Building Bazley's bound for ¹Σ⁺, ³Σ⁺ and ³Π in FO¹⁵⁺ at R = 0.25 bohr

Two electrons move in the continuum around fixed nuclei: F and O are a distance R apart, where R = 0.25. In atomic units Ĥ = h₁ + h₂ + 1/r₁₂, with h = −∇²/2 − 9/r_F − 8/r_O. Energies omit the nuclear repulsion, 72/0.25 = 288. The point group is C∞v, of whose rotations about the z axis only multiples of 45° are used to sort the states. In each of the sectors ¹Σ⁺ (totally symmetric), ³Σ⁺ and ³Π (transforming like x), the levels are E₀ ≤ E₁ ≤ …, with each multiplet counted once. Which configurations carry the lower bound on E₀?

Bounds are rounded outwards (lower ones down, upper ones up). Gaps and percentages come from the printed numbers.

The states of h below −7.1 are counted by the eigenvalues above 1 of its Birman–Schwinger kernel. Expanding that in 1300 Sturmians, with a bound on the rest, shows that eigenvalue number 31 is at most 0.939, so there are only 30: 10×σ + 6×π + 3×δ + φ. Gaussian orbitals |i⟩ approximate those, and 2×π + 3×σ more, marked °, allow for correlation. Bounds on their residuals prove h ≥ Σ eᵢ|i⟩⟨i| − 7.1(1 − P), where P projects on all 37. These are the main ones used below, with their radius about the centre of charge, their mean inverse distance from each kind of centre (which shows where they sit) and their e:

orbital | √⟨r²⟩ | ⟨1/r_F⟩ | ⟨1/r_O⟩ | e
1σ | 0.187 | 7.79 | 6.30 | −77.873
2σ | 0.260 | 5.88 | 6.60 | −48.631
1π | 0.385 | 3.23 | 3.16 | −30.593
3σ | 0.533 | 2.70 | 2.48 | −25.687
4σ | 0.70 | 2.14 | 2.25 | −18.459
2π | 0.65 | 1.96 | 1.97 | −16.408
3π | 0.88 | 1.58 | 1.56 | −14.393
6σ | 1.1 | 1.38 | 1.31 | −12.702
7σ | 1.3 | 1.15 | 1.18 | −9.914
6π | 1.6 | 0.93 | 0.92 | −8.324
10σ | 1.8 | 0.84 | 0.80 | −7.556
7π° | 0.59 | 3.83 | 4.10 | −0.923
11σ° | 0.53 | 4.69 | 7.28 | −0.685
12σ° | 0.54 | 7.14 | 5.40 | −0.592
8π° | 0.68 | 4.14 | 3.60 | −0.004
13σ° | 0.66 | 6.48 | 4.82 | 2.740

Without repulsion a configuration has its bare energy, the sum of its e. A state with an electron outside P is only known to lie above −77.873 − 7.1 = −84.973, a ceiling on every bound from these orbitals. Bazley's projection restores part of the repulsion: by Cauchy–Schwarz, 1/r₁₂ is at least the operator that is (Q r₁₂ Q)⁻¹ on a set Q of configurations and 0 elsewhere, so that replacement lowers every level. A bound is set either by an eigenvalue of the matrix inside Q or by something left outside. Q starts from the lowest configuration. Each later step adds the lowest one outside if that holds the bound down, and otherwise the one that gains most at that step. The first few give a certificate: with their bare energies D on a diagonal and a rounded matrix M ≥ Q r₁₂ Q, completing squares in D + M⁻¹ − x leaves as many negative ones as there are eigenvalues below x. That is done with the exact M⁻¹ and shown rounded, without terms under 0.0005, and rounding M and x can leave it a little below the table's row for the same configurations. The conclusions use each table's last row, and not these short certificates.

¹Σ⁺ has 13·14/2 (σ⊗σ) + 8·9/2 (π⊗π) + 3·4/2 (δ⊗δ) + 1·2/2 (φ⊗φ) = 134 configurations. From above, 256 correlated Gaussians give −150.3048, which leaves 5.4412 to recover from bare (1σ)².

added to Q | its bare energy | bound set by | E₀ ≥ | recovered
(1σ)² | −77.873 − 77.873 = −155.746 | Q's matrix | −151.556 | 77.0%
(2σ)² | −48.631 − 48.631 = −97.262 | Q's matrix | −151.399 | 79.9%
1σ 3σ | −77.873 − 25.687 = −103.560 | Q's matrix | −151.286 | 82.0%
1σ 13σ° | −77.873 + 2.740 = −75.133 | Q's matrix | −151.209 | 83.4%
1σ 6σ | −77.873 − 12.702 = −90.575 | Q's matrix | −151.151 | 84.4%
1σ 10σ | −77.873 − 7.556 = −85.429 | Q's matrix | −151.086 | 85.6%
2σ 12σ° | −48.631 − 0.592 = −49.223 | Q's matrix | −151.061 | 86.1%
all 134 |  | Q's matrix | −150.718 | 92.4%

For the first three, with x = −151.311:

rows of M | rows of M⁻¹, to four decimals | diagonal of D + M⁻¹ − x
0.240  −0.055  −0.061 | 4.4495  0.7030  0.4791 | 0.0145
−0.055  0.327  0.031 | 0.7030  3.1865  −0.1073 | 57.2355
−0.061  0.031  0.521 | 0.4791  −0.1073  1.9819 | 49.7329

The quadratic form is about 57.236(v₂ + 0.012v₁ − 0.002v₃)² + 49.733(v₃ + 0.010v₁)² + 0.0013v₁². Outside Q nothing is below 1σ 2σ at −126.504, so E₀ ≥ −151.311, against the table's −151.286.

³Σ⁺ has 13·12/2 (σ⊗σ) + 8·7/2 (π⊗π) + 3·2/2 (δ⊗δ) = 109 configurations. From above, 256 correlated Gaussians give −123.1832, which leaves 3.3208 to recover from bare 1σ 2σ.

added to Q | its bare energy | bound set by | E₀ ≥ | recovered
1σ 2σ | −77.873 − 48.631 = −126.504 | Q's matrix | −123.619 | 86.9%
2σ 3σ | −48.631 − 25.687 = −74.318 | Q's matrix | −123.568 | 88.4%
1σ 4σ | −77.873 − 18.459 = −96.332 | Q's matrix | −123.535 | 89.4%
1σ 12σ° | −77.873 − 0.592 = −78.465 | Q's matrix | −123.505 | 90.3%
2σ 11σ° | −48.631 − 0.685 = −49.316 | Q's matrix | −123.482 | 91.0%
1σ 7σ | −77.873 − 9.914 = −87.787 | Q's matrix | −123.457 | 91.8%
1σ 11σ° | −77.873 − 0.685 = −78.558 | Q's matrix | −123.437 | 92.4%
all 109 |  | Q's matrix | −123.271 | 97.4%

For the first three, with x = −123.548:

rows of M | rows of M⁻¹, to four decimals | diagonal of D + M⁻¹ − x
0.348  −0.059  −0.058 | 2.9601  0.2848  0.2297 | 0.0041
−0.059  0.568  0.056 | 0.2848  1.8024  −0.1245 | 51.0324
−0.058  0.056  0.678 | 0.2297  −0.1245  1.5049 | 28.7209

The quadratic form is about 51.032(v₂ + 0.006v₁ − 0.002v₃)² + 28.721(v₃ + 0.008v₁)² + 0.0007v₁². Outside Q nothing is below 1σ 3σ at −103.560, so E₀ ≥ −123.548, against the table's −123.535.

³Π has 13·8 (σ⊗π) + 8·3 (π⊗δ) + 3·1 (δ⊗φ) = 131 configurations. From above, 256 correlated Gaussians give −105.6554, which leaves 2.8106 to recover from bare 1σ 1π.

added to Q | its bare energy | bound set by | E₀ ≥ | recovered
1σ 1π | −77.873 − 30.593 = −108.466 | Q's matrix | −106.055 | 85.8%
1σ 3π | −77.873 − 14.393 = −92.266 | Q's matrix | −105.986 | 88.2%
1σ 8π° | −77.873 − 0.004 = −77.877 | Q's matrix | −105.945 | 89.7%
1σ 6π | −77.873 − 8.324 = −86.197 | Q's matrix | −105.893 | 91.5%
1π 3σ | −30.593 − 25.687 = −56.280 | Q's matrix | −105.863 | 92.6%
2σ 2π | −48.631 − 16.408 = −65.039 | Q's matrix | −105.851 | 93.0%
2σ 7π° | −48.631 − 0.923 = −49.554 | Q's matrix | −105.839 | 93.5%
all 131 |  | Q's matrix | −105.736 | 97.1%

For the first three, with x = −105.953:

rows of M | rows of M⁻¹, to four decimals | diagonal of D + M⁻¹ − x
0.416  −0.103  −0.047 | 2.5252  0.3510  0.3047 | 0.0122
−0.103  0.847  −0.122 | 0.3510  1.2699  0.3234 | 14.9569
−0.047  −0.122  0.530 | 0.3047  0.3234  1.9883 | 30.0643

The quadratic form is about 30.064(v₃ + 0.010v₁ + 0.011v₂)² + 14.953(v₂ + 0.023v₁)² + 0.0010v₁². Outside Q nothing is below 1σ 2π at −94.281, so E₀ ≥ −105.953, against the table's −105.945.

Taking out of the full Q every configuration with an orbital of one symmetry lowers the bounds by:

orbitals | ¹Σ⁺ | ³Σ⁺ | ³Π
σ | 5.028 (to bare (1σ)²) | 3.233 (to bare 1σ 2σ) | 2.730 (to bare 1σ 1π)
π | 0.141 | 0.028 | 2.730 (to bare 1σ 1π)
δ | under 0.001 | under 0.001 | 0.012
φ | under 0.001 | unused | under 0.001

The full bounds took 20 s. In the vector that attains each (uncertified), the slack comes from the projected repulsion and from replacing h by e. Those two parts reach from the unrounded bound up to that vector's own true energy, and so need not add up to the gap to the Gaussians' upper bound. That gap is also given relative to the ionization energy (the ion's ground energy, from a separate trial function, less this level's upper bound: −77.861 + 150.304 = 72.443 for ¹Σ⁺, −77.861 + 123.183 = 45.322 for ³Σ⁺, −77.861 + 105.655 = 27.794 for ³Π).

sector | leading weights | true − projected repulsion | ⟨h₁ + h₂⟩ − bare | gap
¹Σ⁺ | (1σ)² 0.999, 1σ 3σ 0.00031, (2σ)² 0.00029 | 5.3652 − 4.9662 = 0.3990 | 0.0314 | 0.4132 (0.57%)
³Σ⁺ | 1σ 2σ 0.999, 1σ 4σ 0.00017 | 3.2733 − 3.2126 = 0.0607 | 0.0324 | 0.0878 (0.19%)
³Π | 1σ 1π 0.998, 1σ 3π 0.0010, 1σ 8π° 0.00025 | 2.7634 − 2.6960 = 0.0674 | 0.0206 | 0.0806 (0.29%)